A particle in a dodecomino

· · A B ·
· C D E ·
F G H I J
· K L · ·

A to L are unit squares. Bound the lowest eigenvalue λ of the continuum −∇² in the lettered region, with ψ = 0 on its walls. Is the five-point finite-difference eigenvalue a bound here?

Bounds are rounded outwards (lower ones down, upper ones up). Gaps and percentages come from the printed bounds.

Enlarging the region lowers λ, so the enclosing 5×4 box gives λ ≥ π²(1/25 + 1/16) ≥ 1.011. Rounding it into a disc of the same area 12 also lowers it (Faber–Krahn), so λ ≥ 2.4048²π/12 ≥ 1.514. Along a wall-to-wall chord of length ℓ, the kinetic energy is at least π²/ℓ² per unit probability. Summed over the axis-parallel chords through a point, 1/ℓ² is 1/25 + 1/16 = 41/400 in H; 1/25 + 1/9 = 34/225 in G and I; 1/16 + 1/9 = 25/144 in D; 1/9 + 1/9 = 2/9 in C and E; 1/16 + 1/4 = 5/16 in A and L; 1/9 + 1/4 = 13/36 in B and K; and no less in F and J. So λ ≥ 41π²/400 ≥ 1.011.

The inscribed 2×3 rectangle ABDEHI gives λ ≤ 13π²/36 ≤ 3.565. A better trial state mixes the normalized ground states of four rectangles, each extended by zero: u₁ on ABDEHI (2×3, level 3.565), u₂ on CDEGHI (3×2, level 3.565), u₃ on CDGHKL (2×3, level 3.565) and u₄ on FGHIJ (5×1, level 10.27). Where they overlap, (∫uᵢuⱼ, ∫∇uᵢ·∇uⱼ) is (0.656, 1.44) for u₁u₂ and u₂u₃; (0.193, −0.458) for u₁u₃; (0.264, 0.394) for u₁u₄; (0.543, 1.56) for u₂u₄; (0.528, 0.788) for u₃u₄. These are rounded to the safe side, and ψ = 10u₁ + 4u₂ + 10u₃ + u₄ has ∫ψ² ≥ 380.744 and ∫|∇ψ|² ≤ 955.23, so λ ≤ 2.509.

Hersch's method gives each shared edge its own number p, and adds p∫ψ² over that edge to the energy on one side and −p∫ψ² on the other, which changes nothing in total. Each square then separates into intervals with these Robin coefficients at their ends (∞ at walls), and λ is at least the lowest square's level. The table gives each interval's two coefficients and its ground state, with rounded constants and coordinates measured within the square, and adds up the exact levels, each rounded down.

square | x ends: ground state | y ends: ground state | level ≥
A | (∞, 0.5): sin(1.84x) | (−1.4, ∞): sinh(1.14(1−y)) | 3.373 − 1.301 = 2.072
B | (−0.5, ∞): sin(1.17(1−x)) | (−0.7, ∞): sin(0.921(1−y)) | 1.358 + 0.847 = 2.205
C | (∞, −0.8): sin(0.759x) | (−0.4, ∞): sin(1.26(1−y)) | 0.576 + 1.598 = 2.174
D | (0.8, 0.4): cos(1.03x − 0.66) | (0, 1.4): cos(0.967y) | 1.061 + 0.934 = 1.995
E | (−0.4, ∞): sin(1.26(1−x)) | (−0.1, 0.7): cos(0.663y + 0.15) | 1.598 + 0.439 = 2.037
F | (∞, −2.8): sinh(2.78x) | (∞, ∞): sin(πy) | −7.720 + 9.869 = 2.149
G | (2.8, −0.3): sin(0.938x + 0.32) | (0.9, 0.4): cos(1.06y − 0.70) | 0.879 + 1.129 = 2.008
H | (0.3, 1): cos(1.04x − 0.28) | (1.3, 0): cos(0.943(1−y)) | 1.089 + 0.889 = 1.978
I | (−1, 2.8): sinh(0.797(1−x) + 0.29) | (∞, 0.1): sin(1.63y) | −0.635 + 2.663 = 2.028
J | (−2.8, ∞): sinh(2.78(1−x)) | (∞, ∞): sin(πy) | −7.720 + 9.869 = 2.149
K | (∞, −0.3): sin(1.35x) | (∞, −0.9): sin(0.542y) | 1.829 + 0.294 = 2.123
L | (0.3, ∞): sin(1.74(1−x)) | (∞, −1.3): sinh(0.978y) | 3.032 − 0.956 = 2.076

Hence λ ≥ 1.978, set by H. Subdividing tightens this. Each row below uses the optimal p on its grid for the lower bound, and Rayleigh–Ritz with piecewise biquadratic functions for the upper one. Graded parts grow as 1:3:5:… from both ends.

parts per side | numbers p | functions | lower | upper | gap/upper | time
1 | 15 | 31 | 2.027 | 2.254 | 10% | 8 ms
2 equal | 78 | 157 | 2.105 | 2.230 | 5.6% | 20 ms
4 equal | 348 | 697 | 2.160 | 2.220 | 2.7% | 40 ms
8 equal | 1464 | 2929 | 2.189 | 2.216 | 1.2% | 0.1 s
8 graded | 1464 | 2929 | 2.199 | 2.213 | 0.63% | 0.1 s
16 graded | 6000 | 12001 | 2.2085 | 2.2125 | 0.18% | 0.7 s

The certificate's 1.978 closes 66% of the gap between Faber–Krahn's 1.514 and the upper bound 2.2125.

On a box, the five-point Laplacian always underestimates λ. On this region it gives, in floating point:

spacing | inner points | eigenvalue | verdict
1/2 | 31 | 2.3302 | too high
1/3 | 82 | 2.2918 | too high
1/4 | 157 | 2.2703 | too high
1/6 | 379 | 2.2484 | too high
1/8 | 697 | 2.2377 | too high
1/12 | 1621 | 2.2277 | too high
1/16 | 2929 | 2.2230 | too high
1/24 | 6697 | 2.2187 | too high

So it is not a lower bound here.